Weighted clusters for the spin-1 bilinear-biquadratic model on a planar tiling (3⁸; 3².4; 3².4.3².4.3².4.3².4), J = (0.5, 1, 0.3), b = −1

Spins 1 sit on an infinite planar tiling with the polygons (3⁸; 3².4; 3².4.3².4.3².4.3².4) around its vertices. Its 2D cell has six sites (A, B, C1 to C4), and B(1,0) is B shifted by (1,0) cells. Each cell's 16 bonds form three symmetry classes:
class 1, J₁ = 0.5: A–B, A–B(1,0), A–B(0,−1), A–B(1,−1) (making a connected net)
class 2, J₂ = 1: A–C1, A–C1(1,0), A–C2, A–C2(1,0), A–C3, A–C3(0,−1), A–C4, A–C4(0,−1) (making a connected net)
class 3, J₃ = 0.3: B–C1(0,1), B–C2, B–C3, B–C4(−1,0) (making four-arm stars)
H = Σ J [Sᵢ·Sⱼ + b (Sᵢ·Sⱼ)²] counts each bond once, with b = −1 and ħ = 1. Bound the ground-state energy per site, e.

Bounds are rounded outwards (lower ones down, upper ones up). Gaps and percentages come from the printed numbers.

Let c₁, c₂, c₃ be the means of ⟨S·S⟩ over each class and q₁, q₂, q₃ those of ⟨(S·S)²⟩ over each class. Then e = (1/3)c₁ + (4/3)c₂ + 0.2 c₃ − (1/3)q₁ − (4/3)q₂ − 0.2 q₃. One bond has S·S = −2, −1, 1 at total spin 0, 1, 2, with levels −3, −1, 0 in class 1; −6, −2, 0 in class 2; −1.8, −0.6, 0 in class 3. Term by term, e ≥ −(2/3) × 3 − (4/3) × 6 − (2/3) × 1.8 = −11.2000.

Any state bounds e from above. These repeat a unit along the given cell vectors, perhaps with commuting or disjoint gates on top, so that interval arithmetic can evaluate them on the infinite lattice.
optimized unit | repeated by | e ≤
six unentangled spins | (1,0) (0,1) | −5 + 10⁻⁶
one 10-site and one 8-site cluster | (1,1) (1,−2) | −5.1961
one 10-site and two 1-site clusters joined by four 3-site gates | (1,0) (0,2) | −5.2910

For Anderson's cluster bound, spread one cell's total couplings, 2 for c₁, 8 for c₂, 1.2 for c₃, −2 for q₁, −8 for q₂ and −1.2 for q₃, over the matching terms in a cluster, to make an operator W. Averaged over its symmetry copies, ⟨W⟩ = 6e in the ground state, so e ≥ λ/6 for its lowest eigenvalue λ. The weights can be tuned, and other terms added with weights that cancel over equivalent places, since neither changes that average. These are six of 50 clusters tried with tuned weights, each the best trade-off of bound and simplicity in its size range, except V, picked as a weaker contrast:
I, A with three of its twelve neighbours: A, B, C2, C3
II, a triangle with two of its 15 neighbours: A, B, C3, C2, C4
III, A with six of its twelve neighbours: A, C1, C4, B(1,0), B(0,−1), C2(1,0), C3(0,−1)
IV, A with seven of its twelve neighbours: A, B, C2, C3, C1, C4, B(1,0), B(0,−1)
V, a class-1 square with four of its 24 neighbours: A, B, A(−1,0), B(0,−1), C3, C3(0,−1), C4(−1,0), C4(−1,−1)
VI, A with nine of its twelve neighbours: A, B, C2, C3, C1, C4, B(1,0), B(0,−1), C2(1,0), C3(0,−1)

The table has certified lower bounds on e, with the number of free weights in brackets. The gap is from a row's best bound to the best trial state's energy, relative to 2.8021, that state's depth below the infinite-temperature energy −112/45.
cluster | sites | bonds by class | equal weights | tuned weights | added pair terms | added four-site terms | gap | seconds
I | 4 | 1+2+2 | −6.8539 | none free | none free | none free | 56% | <0.1
II | 5 | 1+3+2 | −6.0931 | −6.0857 (6) | none free | −6.0857 (7) | 28% | <0.1
III | 7 | 2+4+4 | −5.7573 | none free | none free | none free | 17% | <0.1
IV | 8 | 3+4+4 | −5.8105 | −5.7356 (6) | −5.7356 (8) | −5.7356 (14) | 16% | 0.8
V | 8 | 4+4+4 | −6.7522 | none free | none free | none free | 52% | 0.1
VI | 10 | 3+6+6 | −5.4916 | −5.4916 (10) | −5.4916 (22) | not run | 7.2% | 9
The 7 sites of III beat the 8 of V by 0.9949.

Number the sites of VI from 1 to 10. Equal weights put 2/3 for c₁ on 1–2, 1–7, 1–8; 4/3 for c₂ on 1–3, 1–4, 1–5, 1–6, 1–9, 1–10; 0.2 for c₃ on 2–3, 2–4, 5–8, 6–7, 7–9, 8–10; −2/3 for q₁ on 1–2, 1–7, 1–8; −4/3 for q₂ on 1–3, 1–4, 1–5, 1–6, 1–9, 1–10; −0.2 for q₃ on 2–3, 2–4, 5–8, 6–7, 7–9, 8–10. For total Sᶻ = 6, 7, 8, 9, 10, W's lowest levels are −32.9494, −32.9494, −32.9494, −11.2127, 0.0000, and no other sector goes below the least of them. Interval Cholesky factorization proves W ≥ −32.9494, so e ≥ −5.4916.

So −5.4916 ≤ e ≤ −5.2910, which is 0.2910 to 0.4916 below the unentangled state's −5.
uncertified mean | optimum of cluster VI | best trial state | difference × coefficient in e
c₁ | −0.9683 | −0.9671 | 0.0004
c₂ | −1.1214 | −1.0740 | 0.0632
c₃ | 0.9883 | 0.9844 | −0.0008
q₁ | 2.0309 | 1.9999 | 0.0103
q₂ | 2.2449 | 2.1495 | 0.1272
q₃ | 1.0058 | 1.0046 | 0.0002
The last column adds up to 0.2005, which differs from cluster VI's gap of 0.2006 owing to rounding.

Retuning cluster IV, without added terms, at other values of b gives these bounds, beside some of its uncertified means:
b | e ≥ | q₁ | q₂ | q₃
−1.75 | −8.9080 | 1.38 | 2.47 | 2.86
−1.5 | −7.8296 | 1.33 | 2.47 | 2.85
−1.25 | −6.7581 | 1.27 | 2.46 | 2.83
−0.75 | −4.7271 | 1.95 | 2.38 | 1.01
−0.5 | −3.7258 | 1.95 | 2.35 | 1.01
0 | −1.7592 | 1.95 | 2.26 | 1.00
Used as a trial state at another b, the original ground state has energy e + ((1/3)q₁ + (4/3)q₂ + 0.2 q₃)(b + 1), which can't be below that row's bound. Since e ≤ −5.2910, b = 0 gives (1/3)q₁ + (4/3)q₂ + 0.2 q₃ ≥ (−1.7592 + 5.2910)/1 ≥ 3.531 and b = −1.75 gives (1/3)q₁ + (4/3)q₂ + 0.2 q₃ ≤ (−8.9080 + 5.2910)/(−0.75) ≤ 4.823.